Delsarte–Yudin bounds for 127 particles on the sphere S² with the logarithmic repulsion −ln r

N = 127 classical particles lie on the unit sphere in ℝ³, and r is the chord between two. The energy E sums −ln r over all 8001 pairs, and E₀ is its minimum.

Bounds are rounded outwards (lower ones down, upper ones up). Gaps come from the printed bounds.

With t = x·y = 1 − r²/2, a pair has f(t) = −½ ln(2 − 2t). The zonal polynomials of S² are P₁ = t, P₂ = (3t² − 1)/2, P₃ = (5t³ − 3t)/2, P₄ = (35t⁴ − 30t² + 3)/8, P₅ = (63t⁵ − 70t³ + 15t)/8, P₆ = (231t⁶ − 315t⁴ + 105t² − 5)/16, … By the addition theorem, each structure factor S_k = 1 + (2/127) Σ_pairs P_k(t) is a sum of squares. For h = Σ c_k P_k,
E = 8064.5 c₀ − 63.5 h(1) + Σ_pairs (f − h) + 63.5 Σ_(k≥1) c_k S_k,
so E₀ ≥ 8064.5 c₀ − 63.5 h(1) if h ≤ f and c₁, c₂, … ≥ 0.

Where should h touch f? The uniform moments are ⟨t^j⟩ = 0, 1/3, 0, 1/5, 0, 1/7, 0, 1/9, 0, … If S₁ to S_m vanished, a particle's 126 partners would have Σ t^j = 127⟨t^j⟩ − 1 = −1, 124/3, −1, 122/5, −1, 120/7, −1, 118/9, −1, … up to j = m. Rule m, the Gauss or Radau quadrature for these sums, puts w partners at each root t of a polynomial. As f's derivatives are nonnegative, its Hermite interpolant there is an h ≤ f. Each has c_k ≥ 0, and proves E₀ ≥ 63.5 Σ w f. The last column is the rule's own 1 + Σ w P_(m+1)(t), which no real configuration can make negative. The table skips some m, and its entries are calculated from the unrounded t and w.
m | polynomial | t (w) | f(t) | lower bound | S_(m+1)
1 | 126t + 1 | −0.008 (126) | −0.3505 | −2805 | −62
2 | (t + 1)(375t − 121) | −1 (31.49), 0.323 (94.51) | −0.6931, −0.1518 | −2298 | −68
3 | 369t² + 6t − 121 | −0.581 (62.98), 0.565 (63.02) | −0.5755, 0.06913 | −2026 | −47
4 | (t + 1)(605t² − 230t − 121) | −1 (13.99), −0.296 (64.54), 0.676 (47.47) | −0.6931, −0.4762, 0.2170 | −1914 | −51
5 | 590t³ + 15t² − 348t − 3 | −0.777 (34.97), −0.009 (55.96), 0.760 (35.06) | −0.6339, −0.3509, 0.3664 | −1839 | −39
7 | 3885t⁴ + 140t³ − 3270t² − 60t + 321 | −0.862 (21.88), −0.346 (41.03), 0.328 (41.04), 0.845 (22.05) | −0.6575, −0.4952, −0.1481, 0.5851 | −1770.6 | −34
13 | degree 7 | −0.950 (8.11), −0.745 (17.51), −0.414 (23.91), −0.014 (26.18), 0.387 (23.94), 0.719 (17.63), 0.928 (8.72) | −0.6804, −0.6250, −0.5198, −0.3534, −0.1022, 0.2875, 0.9680 | −1719.82 | −23
19 | degree 10 | −0.975 (3.99), −0.873 (8.96), …, 0.616 (14.2), 0.811 (10.51), 0.943 (6.07) | −0.6870, −0.6603, …, 0.1315, 0.4875, 1.083 | −1714.977 | −5.4
20 | degree 11 | −1 (0.9), −0.948 (5.48), …, 0.620 (13.89), 0.813 (10.38), 0.943 (6.04) | −0.6931, −0.6801, …, 0.1376, 0.4907, 1.084 | −1714.956 | 7.3
At m = 21, the rule has a root outside (−1, 1). Rule 20 has S₂₂ = 23, S₂₃ = −8.9, S₂₄ = −6.3, S₂₅ = 1.5, S₂₆ = −1.4.

For an explicit h of degree 5, round the nodes to −0.8, −0.8, 0, 0, 0.8, 0.8 (doubled where h is tangent). Calculated unrounded and shown to 5 decimals, f's divided differences are
order 0: −0.64047, −0.64047, −0.34657, −0.34657, 0.45815, 0.45815
order 1: 0.27778, 0.36737, 0.5, 1.0059, 2.5
order 2: 0.11199, 0.16579, 0.63237, 1.86763
order 3: 0.06726, 0.29161, 1.54407
order 4: 0.14022, 0.78278
order 5: 0.4016
h = −0.64047 + 0.27778(t + 0.8) + 0.11199(t + 0.8)² + 0.06726(t + 0.8)²t + 0.14022(t + 0.8)²t² + 0.4016(t + 0.8)²t²(t − 0.8)
= −0.34657 + 0.5t + 0.10372t² + 0.03459t³ + 0.4615t⁴ + 0.4016t⁵
= −0.2197 + 0.69287 P₁ + 0.33286 P₂ + 0.19232 P₃ + 0.10549 P₄ + 0.051 P₅.
Here f − h = (t + 0.8)²t²(t − 0.8)² f⁽⁶⁾(ξ)/720 ≥ 0, h(1) = 1.15484 and E₀ ≥ −1846.

Rule 20 violates S₂₃ ≥ 0. Linear programs go further, with h ≤ f proved in interval arithmetic.
degree | k > 20 held at S_k ≈ 0 | nearest shells t (w) with w ≥ 0.01, uncertified | lower bound | next S_k ≤ −0.002 (k ≤ 50) | seconds
23 | 23 | 0.621 (13.85), 0.813 (10.37), 0.943 (6.04) | −1714.954 | S₂₄ = −15 | 0.1
24 | 23, 24 | 0.622 (13.73), 0.813 (10.33), 0.943 (6.04) | −1714.950 | S₂₅ = −15 | 0.1
25 | 23, 24, 25 | 0.625 (13.48), 0.813 (10.28), 0.943 (6.03) | −1714.945 | S₂₆ = −14 | 0.1
26 | 23, 24, 25, 26 | 0.629 (12.94), 0.814 (10.19), 0.943 (6.02) | −1714.938 | S₂₇ = −14 | 0.2
50 | 23, 24, 25, 26, 27, 28, 29, 30, 31, 32, 33, 34, 35, 39, 40, 45, 46, 47, 48, 49, 50 | 0.782 (5.76), 0.835 (5.38), 0.943 (5.87) | −1714.865 | – | 0.5

The best of 1000 numerical descents has, numerically, the point group D5, 14 kinds of site and the Delaunay coordinations 5 (×12), 6 (×115), with t from −1 to 0.952. Its verified energy gives −1714.865 ≤ E₀ ≤ −1714.654. Random positions average −1545.4, so the correlation energy (the amount that the upper bound saves) is 169.3. Relative to the correlation energy, the gap is 644% at degree 1, 345% at 2, 184% at 3, 118% at 4, 73% at 5, 33% at 7, 3.1% at 13, 0.19% at 19, 0.18% at 20, 0.18% at 23, 0.17% at 24, 0.17% at 25, 0.17% at 26 and 0.12% at 50.

Of the remaining gap of 0.211, Σ (f − h) supplies 47.3% (all shares are uncertified, and from unrounded values). Here the trial's pairs are assigned to the relaxed optimum's nearest shell in t, for the first 7 of 21:
r | partners, relaxed | partners, trial | share of gap
0.336 | 5.87 | 5.91 | 37.3%
0.574 | 5.38 | 5.28 | 2.6%
0.660 | 5.76 | 6.06 | 0.4%
0.859 | 9.49 | 9.29 | 0.2%
0.952 | 5.36 | 5.91 | under 0.1%
1.066 | 2.36 | 2.83 | under 0.1%
1.131 | 10.8 | 9.06 | under 0.1%
The S_k supply 52.7%, with 30.6% from those that the next table leaves out. Forbidding P_k at degree 50 adds the last column to the relative gap. A 0 means zero within the solvers' tolerance.
k | c_k | relaxed S_k | trial S_k | share of gap | loss
1 | 0.738 | 0 | 0 | 0% | 1700%
2 | 0.397 | 0 | 7.6×10⁻⁸ | under 0.1% | 540%
15 | 0.00615 | 0 | 0.040 | 7.4% | 1.5%
18 | 0.000884 | 0 | 0.031 | 0.8% | 0.21%
19 | 0.000340 | 0 | 0.70 | 7.2% | 0.059%
20 | 0 | 2.5 | 5.1 | 0% | 0
21 | 0 | 13 | 8.2 | 0% | 0
22 | 0 | 1.9 | 2.0 | 0% | 0
23 | 0.000173 | 0 | 0.12 | 0.6% | 0.031%
24 | 0.000233 | 0 | 0.87 | 6.1% | 0.030%

No slack term can exceed the gap, so a ground state has every r ≥ 0.14 (by interval bounds on the last f − h; the trial's least is 0.311) and S₁ ≤ 0.211/(63.5c₁) ≤ 0.0046, or |Σx| ≤ 0.77.